A one-dimensional mixture of three Bose gases and one Fermi gas with contact repulsion

Spinless particles fill an infinite line, with ħ = 1, total density 1 and pair potentials λc δ(x − x′). We bound the ground-state energy per particle, E, at λ = 0.02, 0.1, 0.5 and 5.

Species | Density | Mass | c with A | c with B | c with C | c with D
A (boson) | 0.3 | 1 | 2 | 1 | 2 | 2
B (boson) | 0.1 | 1 | 1 | 2 | 2 | 2
C (boson) | 0.4 | 1 | 2 | 2 | 6 | 1
D (fermion) | 0.2 | 2 | 2 | 2 | 1 | –

Bounds on E and e(γ) are rounded outwards (lower ones down, upper ones up). Gaps come from the printed numbers.

A Lieb–Liniger gas of density n, inverse mass μ and coupling g has the energy density μn³e(γ)/2, with γ = g/(μn). Here e rises from γ at weak coupling to π²/3, and is enclosed from its integral equation, at the unrounded γ. The lowest state of any symmetry is bosonic, so this is a lower bound for any set of species that share μ and g. Split H into such pieces, where the μ's of those that hold a species add to at most its 1/mass, and the g's of those that hold a pair to at most its λc. The pieces' energies add to a lower bound. Like fermions never meet, so their coupling counts as ∞.

λ | Piece | n | μ | g | γ | e(γ) ≥ | Energy
0.02 | ABCD | 1 | 0.067 | 0.02 | 0.299 | 0.2350 | 0.007873
0.02 | AC | 0.7 | 0.29 | 0.02 | 0.0985 | 0.08602 | 0.004278
0.02 | BC | 0.5 | 0.19 | 0.02 | 0.211 | 0.1723 | 0.002046
0.02 | C | 0.4 | 0.453 | 0.06 | 0.331 | 0.2573 | 0.003730
0.02 | D | 0.2 | 0.433 | ∞ | ∞ | 3.289 | 0.005697
So E ≥ 0.02362. Unused coupling: AD 0.02, BD 0.02.
0.1 | ABCD | 1 | 0.22 | 0.1 | 0.455 | 0.3377 | 0.03715
0.1 | AC | 0.7 | 0.26 | 0.1 | 0.549 | 0.3959 | 0.01765
0.1 | BC | 0.5 | 0.16 | 0.1 | 1.25 | 0.7557 | 0.00756
0.1 | C | 0.4 | 0.36 | 0.3 | 2.08 | 1.078 | 0.01242
0.1 | D | 0.2 | 0.28 | ∞ | ∞ | 3.289 | 0.00368
So E ≥ 0.0784. Unused coupling: AD 0.1, BD 0.1.
0.5 | ABCD | 1 | 0.43 | 0.5 | 1.16 | 0.7163 | 0.1540
0.5 | AC | 0.7 | 0.29 | 0.5 | 2.46 | 1.200 | 0.0597
0.5 | BC | 0.5 | 0.14 | 0.5 | 7.14 | 2.058 | 0.0180
0.5 | C | 0.4 | 0.14 | 1.5 | 26.8 | 2.851 | 0.0128
0.5 | D | 0.2 | 0.07 | ∞ | ∞ | 3.289 | 0.0009
So E ≥ 0.245. Unused coupling: AD 0.5, BD 0.5.
5 | ABCD | 1 | 0.5 | 5 | 10.0 | 2.310 | 0.5775
5 | AC | 0.7 | 0.5 | 5 | 14.3 | 2.543 | 0.2181
5 | B | 0.1 | 0.5 | 5 | 100 | 3.162 | 0.0008
So E ≥ 0.796. Unused coupling: AD 5, BC 5, BD 5, CC 20.

From above, a group of species shares one Lieb–Liniger wavefunction, with μ averaged over its particles and g over its pairs. Groups that overlap are independent, and add the mean field λc n n′ for each two of their species. Separate domains divide the line; n is then the density inside one, and its energy is weighted by its share.

λ | Group | Domain (share) | n | μ | g | γ | e(γ) ≤ | Energy
0.02 | A | 1 (1) | 0.3 | 1 | 0.04 | 0.133 | 0.1139 | 0.001538
0.02 | B | 1 (1) | 0.1 | 1 | 0.04 | 0.400 | 0.3030 | 0.000152
0.02 | C | 1 (1) | 0.4 | 1 | 0.12 | 0.300 | 0.2361 | 0.007555
0.02 | D | 1 (1) | 0.2 | 0.5 | ∞ | ∞ | 3.290 | 0.006580
Mean field adds 0.011800, so E ≤ 0.02763.
0.1 | A | 1 (1) | 0.3 | 1 | 0.2 | 0.667 | 0.4641 | 0.00627
0.1 | B | 1 (1) | 0.1 | 1 | 0.2 | 2.00 | 1.051 | 0.00053
0.1 | C | 1 (1) | 0.4 | 1 | 0.6 | 1.50 | 0.8624 | 0.02760
0.1 | D | 1 (1) | 0.2 | 0.5 | ∞ | ∞ | 3.290 | 0.00658
Mean field adds 0.05900, so E ≤ 0.1000.
0.5 | AB | 1 (0.35) | 8/7 | 1 | 13/16 | 0.711 | 0.4889 | 0.1277
0.5 | C | 2 (0.65) | 8/13 | 1 | 3 | 4.88 | 1.748 | 0.1324
0.5 | D | 2 (0.65) | 4/13 | 0.5 | ∞ | ∞ | 3.290 | 0.0156
Mean field adds 0.0615, so E ≤ 0.338.
5 | AB | 1 (0.38) | 20/19 | 1 | 8.125 | 7.72 | 2.119 | 0.4696
5 | C | 2 (0.44) | 10/11 | 1 | 30 | 33.0 | 2.927 | 0.4838
5 | D | 3 (0.18) | 10/9 | 0.5 | ∞ | ∞ | 3.290 | 0.2031
So E ≤ 1.157.

Method | λ = 0.02 | λ = 0.1 | λ = 0.5 | λ = 5
E ≥, pieces of one species (0.03 s per λ) | 0.01582 | 0.0409 | 0.094 | 0.147
E ≥, pieces of up to two species (0.1 s) | 0.02217 | 0.0691 | 0.189 | 0.458
E ≥, pieces of up to three species (0.2 s) | 0.02341 | 0.0769 | 0.236 | 0.750
E ≥, pieces of up to four species (0.2 s) | 0.02362 | 0.0784 | 0.245 | 0.796
E ≤, all independent | 0.02763 | 0.1000 | 0.390 | 3.098
E ≤, one group | 1.48045 | 1.4805 | 1.481 | 1.481
E ≤, all apart | 0.06930 | 0.1932 | 0.515 | 1.191
E ≤, best grouping | 0.02763 | 0.1000 | 0.338 | 1.157
best gap/upper bound | 15% | 22% | 28% | 31%